Weighted clusters for the spin-1/2 Heisenberg model on a bond-depleted simple cubic lattice, J = (1, 0.6, 0.5, 1)

Spins 1/2 sit on an infinite simple cubic lattice with 2/9 of its bonds removed. Its 3D cell has six sites (A1 to A4, B1, B2), and A2(−1,0,0) is A2 shifted by (−1,0,0) cells. Each cell's 14 bonds form four symmetry classes:
class 1, J₁ = 1: A1–A2, A1–A2(−1,0,0), A3–A4, A3–A4(1,0,0) (making chains)
class 2, J₂ = 0.6: A1–B1(0,0,1), A2–B1, A3–B2(0,0,−1), A4–B2 (making three-site paths)
class 3, J₃ = 0.5: A1–A3(0,1,1), A2–A4 (making dimers)
class 4, J₄ = 1: A1–B2, A2–B2(1,1,0), A3–B1, A4–B1(−1,−1,0) (making three-site paths)
H = Σ J Sᵢ·Sⱼ counts each bond once, with ħ = 1. Bound the ground-state energy per site, e.

Bounds are rounded outwards (lower ones down, upper ones up). Unless stated otherwise, gaps and percentages come from the printed numbers.

Let c₁, c₂, c₃, c₄ be the means of ⟨S·S⟩ over each class. Then e = (2/3)c₁ + 0.4 c₂ + (1/6)c₃ + (2/3)c₄. Adding angular momenta shows 2c₁ + c₄ ≥ −5/4 on a three-arm star (A1, A2, B2, A2(−1,0,0)), 2c₂ + 2c₄ ≥ −3/2 on a four-arm star (B1, A2, A3, A1(0,0,−1), A4(1,1,0)), 2c₁ + c₂ + c₄ ≥ −3/2 on a four-arm star (A1, A2, B2, A2(−1,0,0), B1(0,0,1)) and 2c₁ + c₃ + c₄ ≥ −3/2 on a four-arm star (A1, A2, B2, A2(−1,0,0), A3(0,1,1)). Multiplying by 0.1, 1/6, 1/15 and 1/6 and summing gives e ≥ −0.7250.

Any state bounds e from above. These repeat a unit along the given cell vectors, perhaps with commuting or disjoint gates on top, so that interval arithmetic can evaluate them on the infinite lattice.
optimized unit | repeated by | e ≤
twelve unentangled spins | (1,1,1) (1,0,0) (0,1,−1) | −0.475 + 10⁻⁶
twelve spins with 28 commuting gates exp(−iθSᶻSᶻ), one a bond, in local axes | (1,1,1) (1,0,0) (0,1,−1) | −0.5965
two 12-site clusters | (2,0,0) (0,1,1) (0,1,−1) | −0.5591
two 12-site clusters joined by five 4-site and one 3-site gate | (2,0,0) (0,1,1) (0,1,−1) | −0.5951

For Anderson's cluster bound, spread one cell's total couplings, 4 for c₁, 2.4 for c₂, 1 for c₃ and 4 for c₄, over the matching terms in a cluster, to make an operator W. Averaged over its symmetry copies, ⟨W⟩ = 6e in the ground state, so e ≥ λ/6 for its lowest eigenvalue λ. The weights can be tuned, and other terms added with weights that cancel over equivalent places, since neither changes that average. These are five of 46 clusters tried with tuned weights, each the best trade-off of bound and simplicity in its size range, except V, picked as a weaker contrast:
I, a class-2 bond with four of its seven neighbours: A1, B1(0,0,1), A3(0,0,1), B2, A2, A3(0,1,1)
II, A1 with its five neighbours and two further sites: A1, A2(−1,0,0), A2, A3(0,1,1), B1(0,0,1), B2, A3(0,0,1), A4(1,1,1)
III, a class-2 bond with its seven neighbours and two further sites: A1, B1(0,0,1), A3(0,0,1), B2, A3(0,1,1), A4(1,1,1), A2, A2(0,0,1), A2(−1,0,0), A4, A4(0,0,1)
IV, a class-4 bond with its seven neighbours and four further sites: A1, B2, A2, A4, A3(0,0,1), B1(0,0,1), A2(−1,0,0), A2(−1,−1,0), A3(0,1,1), A1(0,−1,0), A4(1,1,1), B1(−1,−1,0), B2(0,1,0)
V, B1 with its four neighbours and eight further sites: B1, A2, A1(0,0,−1), A3, A4(1,1,0), A4, A3(0,1,0), B2(0,0,−1), B2(1,1,0), A1(1,0,0), A2(0,0,−1), A4(0,0,−1), A3(1,1,1)

The table has certified lower bounds on e, with the number of free weights in brackets. The gap is from a row's best bound to the best trial state's energy, relative to that energy's magnitude, 0.5965.
cluster | sites | bonds by class | equal weights | tuned weights | added pair terms | added four-site terms | gap | seconds
I | 6 | 1+2+1+2 | −0.8531 | −0.7636 (2) | −0.7618 (3) | none free | 28% | <0.1
II | 8 | 3+2+1+3 | −0.7496 | −0.6904 (5) | −0.6867 (7) | none free | 15% | <0.1
III | 11 | 4+4+3+3 | −0.7569 | −0.6833 (10) | −0.6700 (23) | not run | 12% | 0.8
IV | 13 | 4+5+3+6 | −0.7692 | −0.6753 (14) | −0.6648 (35) | not run | 11% | 8
V | 13 | 4+6+4+4 | −0.7901 | −0.7354 (5) | −0.7283 (12) | not run | 22% | 1
On IV, tuned weights close 54% of the gap from −0.7692 and added pair terms 6.1%. The 11 sites of III beat the 13 of V by 0.0583.

Number the sites of IV from 1 to 13. Each row's terms share its weight evenly.
for | terms | equal weight | mean in a ground state of that W | tuned weight
c₁ | 1–3 | 1 | −0.495 | 1.85
c₁ | 1–7 | 1 | −0.332 | 1.96
c₁ | 8–10 | 1 | −0.599 | 0.18
c₁ | 9–11 | 1 | −0.607 | 0.01
c₂ | 1–6 | 0.48 | −0.234 | 1.58
c₂ | 2–4 | 0.48 | −0.301 | 0.38
c₂ | 2–5 | 0.48 | −0.364 | 0.35
c₂ | 8–12 | 0.48 | −0.233 | 0.13
c₂ | 9–13 | 0.48 | −0.258 | −0.04
c₃ | 1–9 | 1/3 | −0.174 | 1.07
c₃ | 3–4 | 1/3 | −0.237 | −0.08
c₃ | 5–10 | 1/3 | −0.255 | 0.01
c₄ | 1–2 | 2/3 | −0.272 | 2.66
c₄ | 2–8 | 2/3 | −0.303 | 0.79
c₄ | 4–12 | 2/3 | −0.585 | 0.04
c₄ | 5–6 | 2/3 | −0.488 | 0.19
c₄ | 6–11 | 2/3 | −0.308 | 0.17
c₄ | 7–13 | 2/3 | −0.582 | 0.15
Equal weights let c₄ be −0.585 on 4–12 but −0.272 on the equivalent 1–2. Tuning gives these two terms the weights 0.040 and 2.7, and both means become −0.396 in a mixture of the tuned W's lowest states. For total Sᶻ = 1/2, 3/2, 5/2, 7/2, 9/2, W's lowest levels are −4.0515, −4.0118, −3.9298, −3.7903, −3.5044, and no other sector goes below the least of them. With these rounded weights, interval Cholesky factorization proves W ≥ −4.0515, so e ≥ −0.6753.

That optimum still tells apart operators that the lattice makes equivalent. Added terms equalize the sets (a), (b) and (c) in turn, each the best of up to four tried, using seven of the 21 further free weights.
set | added terms | mean just before its turn | weight
(a) | S·S on 1–10 | −0.162 | 0.42
(a) | S·S on 3–8 | −0.277 | −0.32
(a) | S·S on 5–9 | −0.324 | −0.1
(b) | S·S on 1–12 | −0.163 | 0.39
(b) | S·S on 2–11 | −0.228 | −0.14
(b) | S·S on 6–8 | −0.255 | −0.25
(c) | S·S on 1–4 | 0.218 | −0.15
(c) | S·S on 1–11 | 0.217 | −0.08
(c) | S·S on 5–8 | 0.210 | −0.4
(c) | S·S on 7–9 | 0.233 | 0.63
The 18 earlier weights are now 1.99, 2, −0.01, 0.02, 1.76, 0.33, 0.29, −0.04, 0.06, 1.2, −0.14, −0.06, 2.85, 0.55, 0.03, 0.22, 0.19, 0.16. With this rounding, W ≥ −3.9985, so e ≥ −0.6665, a gain of 0.0088. With unrounded weights, the three steps bring 58%, 25% and 17% of the gain. The table's −0.6648 comes from a separate certificate, with all 35 free weights tuned to seven decimals.

The best lower bound is the table's entry for IV with added pair terms, whose certificate isn't printed. So −0.6648 ≤ e ≤ −0.5965, which is 0.1215 to 0.1898 below the unentangled state's −0.475. Quantum Monte Carlo on 768 sites at temperature 1/40 gives an uncertified −0.6122 ± 0.0001, 77% of the way from the lower bound to the upper.
uncertified mean | optimum of cluster IV | best trial state | difference × coefficient in e
c₁ | −0.3544 | −0.3207 | 0.0225
c₂ | −0.3086 | −0.2662 | 0.0170
c₃ | −0.2542 | −0.2399 | 0.0024
c₄ | −0.3939 | −0.3544 | 0.0263
The last column adds up to 0.0682, which differs from cluster IV's gap of 0.0683 owing to rounding.

Retuning cluster IV, without added terms, at other values of J₄ gives these bounds, beside its uncertified means:
J₄ | e ≥ | c₁ | c₂ | c₃ | c₄
0.25 | −0.5048 | −0.38 | −0.40 | −0.26 | −0.27
0.5 | −0.5543 | −0.38 | −0.37 | −0.26 | −0.32
0.75 | −0.6118 | −0.37 | −0.34 | −0.27 | −0.36
1.25 | −0.7432 | −0.36 | −0.28 | −0.26 | −0.42
1.5 | −0.8144 | −0.35 | −0.26 | −0.26 | −0.43
2 | −0.9634 | −0.33 | −0.22 | −0.26 | −0.46
Used as a trial state at another J₄, the original ground state has energy e + ((2/3)c₄)(J₄ − 1), which can't be below that row's bound. Since e ≤ −0.5965, J₄ = 2 gives c₄ ≥ (−0.9634 + 0.5965)/(2/3) ≥ −0.551 and J₄ = 0.25 gives c₄ ≤ (−0.5048 + 0.5965)/(−0.5) ≤ −0.183.